Bounds on LiHe₂H⁶⁺ (line, R = 0.8 bohr) carried over from other molecules

Two electrons move in the continuum around fixed nuclei: Li, H, He(1) and He(2) lie on a line in that order, with spacing R, where R = 0.8. In atomic units Ĥ = h₁ + h₂ + 1/r₁₂, with h = −∇²/2 − 3/r_Li − 1/r_H − 2/r_He(1) − 2/r_He(2). Energies omit the nuclear repulsion, 2/0.8 + 3/0.8 + 4/0.8 + 2/1.6 + 6/1.6 + 6/2.4 = 18.75. The point group is C∞v, of whose rotations about the z axis only multiples of 45° are used to sort the states. How well do certified results for other charges and sizes bound the energy E of its lowest singlet and triplet, with no new integral?

Bounds are rounded outwards (lower ones down, upper ones up), with L/κ and its weighted sum rounded down and the cost of missing charge up. Percentages come from the printed numbers.

Let another molecule have the certified lower bound L, and fit on some of these centres when enlarged κ times. Scaling gives κT − ΣZ/r + 1/r₁₂ ≥ L/κ with its charges Z, where T is the kinetic energy. From a library of solved molecules of comparable charge and size, a linear program picks some, with weights w that use no more repulsion than Ĥ has (Σw ≤ 1), and leave a share t = 1 − Σwκ ≥ 0 of T. If charges totalling z are missing once w is rounded down, they and tT are bounded like a hydrogenic atom, which costs z²/t for singlets and 5z²/(8t) for triplets. Then E is at least Σ wL/κ less that cost. Each row names a molecule, its charges and the centres that it is put on, and κ is the first two centres' distance here over that in the molecule (rounded up if irrational).

singlets of diatomics | L | κ | Z at Li | Z at H | Z at He(1) | Z at He(2) | L/κ | w
Li₂⁴⁺ (3, 3) on Li, He(1) | −11.539 | 1.6/2 = 0.8 | 3 | 0 | 3 | 0 | −14.424 | 1/12
Li₂⁴⁺ (3, 3) on H, He(2) | −11.539 | 1.6/2 = 0.8 | 0 | 3 | 0 | 3 | −14.424 | 1/3
Be₂⁶⁺ (4, 4) on Li, He(2) | −18.805 | 2.4/2.5 = 0.96 | 4 | 0 | 0 | 4 | −19.589 | 0.25
B₂⁸⁺ (5, 5) on Li, He(1) | −32.327 | 1.6/1.25 = 1.28 | 5 | 0 | 5 | 0 | −25.256 | 0.25
C₂¹⁰⁺ (6, 6) on Li, He(1) | −44.857 | 1.6/1.25 = 1.28 | 6 | 0 | 6 | 0 | −35.045 | 1/12
weighted sum |  | 1 | 3 | 1 | 2 | 2 | −20.1417 | 1

No charge is missing, so E ≥ −20.1417.

singlets of up to three centres | L | κ | Z at Li | Z at H | Z at He(1) | Z at He(2) | L/κ | w
LiHe₂⁵⁺ (2, 2, 3) on Li, H, He(2) | −11.439 | 0.8/1 = 0.8 | 2 | 2 | 0 | 3 | −14.299 | 0.206
LiHe₂⁵⁺ (2, 2, 3) on He(2), He(1), Li | −11.439 | 0.8/1 = 0.8 | 3 | 0 | 2 | 2 | −14.299 | 0.46
BeLiHe⁷⁺ (3, 2, 4) on He(2), He(1), Li | −19.140 | 0.8/0.8 = 1 | 4 | 0 | 2 | 3 | −19.140 | 0.111
Be₂H⁷⁺ (4, 1, 4) on Li, H, He(1) | −28.360 | 0.8/0.5 = 1.6 | 4 | 1 | 4 | 0 | −17.725 | 0.055
Be₂Li⁹⁺ (4, 3, 4) on Li, H, He(1) | −39.295 | 0.8/0.5 = 1.6 | 4 | 3 | 4 | 0 | −24.560 | 0.134
Be₂Li⁹⁺ (4, 3, 4) on H, He(1), He(2) | −39.295 | 0.8/0.5 = 1.6 | 0 | 4 | 3 | 4 | −24.560 | 0.031
weighted sum |  | 0.9958 | 2.992 | 0.993 | 1.991 | 1.995 | −16.6750 | 0.997

With z = 0.008 + 0.007 + 0.009 + 0.005 and t = 0.0042, E ≥ −16.6750 − 0.2003 = −16.8753.

singlets of up to four centres | L | κ | Z at Li | Z at H | Z at He(1) | Z at He(2) | L/κ | w
Li₂H₂⁶⁺ (3, 1, 1, 3) on Li, H, He(1), He(2) | −15.083 | 0.8/0.8 = 1 | 3 | 1 | 1 | 3 | −15.083 | 0.5
Li₂H₂⁶⁺ (3, 1, 3, 1) on Li, H, He(1), He(2) | −16.730 | 0.8/0.8 = 1 | 3 | 1 | 3 | 1 | −16.730 | 0.5
weighted sum |  | 1 | 3 | 1 | 2 | 2 | −15.9065 | 1

No charge is missing, so E ≥ −15.9065. From above, the library's best singlet trial function for this shape, that of LiHeH₂⁵⁺ (3, 1, 2, 1) on Li, H, He(1), He(2), with κ = 1, has T ≤ 6.712, 1/r₁₂ ≤ 1.229 and Σ1/r ≥ 4.456 at Li, 3.038 at H, 2.058 at He(1) and 1.152 at He(2), so E ≤ 6.712 + (1.229 − 3·4.456 − 3.038 − 2·2.058 − 2·1.152) ≤ −14.885.

triplets of diatomics | L | κ | Z at Li | Z at H | Z at He(1) | Z at He(2) | L/κ | w
Li₂⁴⁺ (3, 3) on Li, He(1) | −11.508 | 1.6/2 = 0.8 | 3 | 0 | 3 | 0 | −14.385 | 0.348
Li₂⁴⁺ (3, 3) on H, He(2) | −11.508 | 1.6/2 = 0.8 | 0 | 3 | 0 | 3 | −14.385 | 0.094
Be₂⁶⁺ (4, 4) on Li, He(2) | −18.805 | 2.4/2.5 = 0.96 | 4 | 0 | 0 | 4 | −19.589 | 0.284
BBe⁷⁺ (5, 4) on H, He(2) | −25.865 | 1.6/1.5 = 16/15 | 0 | 5 | 0 | 4 | −24.249 | 0.119
NC¹¹⁺ (7, 6) on H, He(2) | −54.574 | 1.6/1 = 1.6 | 0 | 7 | 0 | 6 | −34.109 | 0.017
NC¹¹⁺ (7, 6) on He(1), Li | −54.574 | 1.6/1 = 1.6 | 6 | 0 | 7 | 0 | −34.109 | 0.136
weighted sum |  | 9356/9375 | 2.996 | 0.996 | 1.996 | 1.996 | −20.0258 | 0.998

With z = 0.004 + 0.004 + 0.004 + 0.004 and t = 19/9375, E ≥ −20.0258 − 0.0790 = −20.1048.

triplets of up to three centres | L | κ | Z at Li | Z at H | Z at He(1) | Z at He(2) | L/κ | w
Li₃⁷⁺ (3, 3, 3) on Li, H, He(2) | −17.913 | 0.8/0.8 = 1 | 3 | 3 | 0 | 3 | −17.913 | 2/9
Li₃⁷⁺ (3, 3, 3) on He(2), He(1), Li | −17.913 | 0.8/0.8 = 1 | 3 | 0 | 3 | 3 | −17.913 | 4/9
LiHeH⁴⁺ (3, 1, 2) on Li, H, He(1) | −11.522 | 0.8/0.8 = 1 | 3 | 1 | 2 | 0 | −11.522 | 1/3
weighted sum |  | 1 | 3 | 1 | 2 | 2 | −15.7827 | 1

No charge is missing, so E ≥ −15.7827.

triplets of up to four centres | L | κ | Z at Li | Z at H | Z at He(1) | Z at He(2) | L/κ | w
Li₃⁷⁺ (3, 3, 3) on He(2), He(1), Li | −17.913 | 0.8/0.8 = 1 | 3 | 0 | 3 | 3 | −17.913 | 4/17
Be₂H⁷⁺ (4, 1, 4) on Li, H, He(1) | −26.906 | 0.8/0.5 = 1.6 | 4 | 1 | 4 | 0 | −16.817 | 1/17
He₄⁶⁺ (2, 2, 2, 2) on Li, H, He(1), He(2) | −14.679 | 0.8/0.8 = 1 | 2 | 2 | 2 | 2 | −14.679 | 1/17
LiHeH₂⁵⁺ (3, 1, 1, 2) on Li, H, He(1), He(2) | −12.258 | 0.8/0.8 = 1 | 3 | 1 | 1 | 2 | −12.258 | 6/17
LiHeH₂⁵⁺ (3, 1, 2, 1) on Li, H, He(1), He(2) | −13.026 | 0.8/0.8 = 1 | 3 | 1 | 2 | 1 | −13.026 | 2/17
LiHe₃⁷⁺ (3, 2, 2, 2) on Li, H, He(1), He(2) | −15.513 | 0.8/1 = 0.8 | 3 | 2 | 2 | 2 | −19.392 | 3/17
weighted sum |  | 1 | 3 | 1 | 2 | 2 | −15.3485 | 1

No charge is missing, so E ≥ −15.3485. From above, the library's best triplet trial function for this shape, that of LiHeH₂⁵⁺ (3, 1, 2, 1) on Li, H, He(1), He(2), with κ = 1, has T ≤ 7.487, 1/r₁₂ ≤ 0.677 and Σ1/r ≥ 3.701 at Li, 2.661 at H, 2.907 at He(1) and 1.608 at He(2), so E ≤ 7.487 + (0.677 − 3·3.701 − 2.661 − 2·2.907 − 2·1.608) ≤ −14.630.

Solving this system directly shows the losses. In brackets is each bound's distance from the direct upper bound, relative to the ionization energy (the ion's ground energy, from a separate trial function, less this level's upper bound: −8.120 + 15.119 = 6.999 for ¹Σ⁺, −8.120 + 14.819 = 6.699 for ³Σ⁺):

spin | direct enclosure | direct, without electron repulsion | carried lower bounds | carried upper bound
singlet | [−15.119812, −15.119136] | −16.246 (16%) | −20.1417 (72%), −16.8753 (25%), −15.9065 (11%) | −14.885 (3.3%)
triplet | [−14.820133, −14.819990] | −15.453 (9.4%) | −20.1048 (79%), −15.7827 (14%), −15.3485 (7.9%) | −14.630 (2.8%)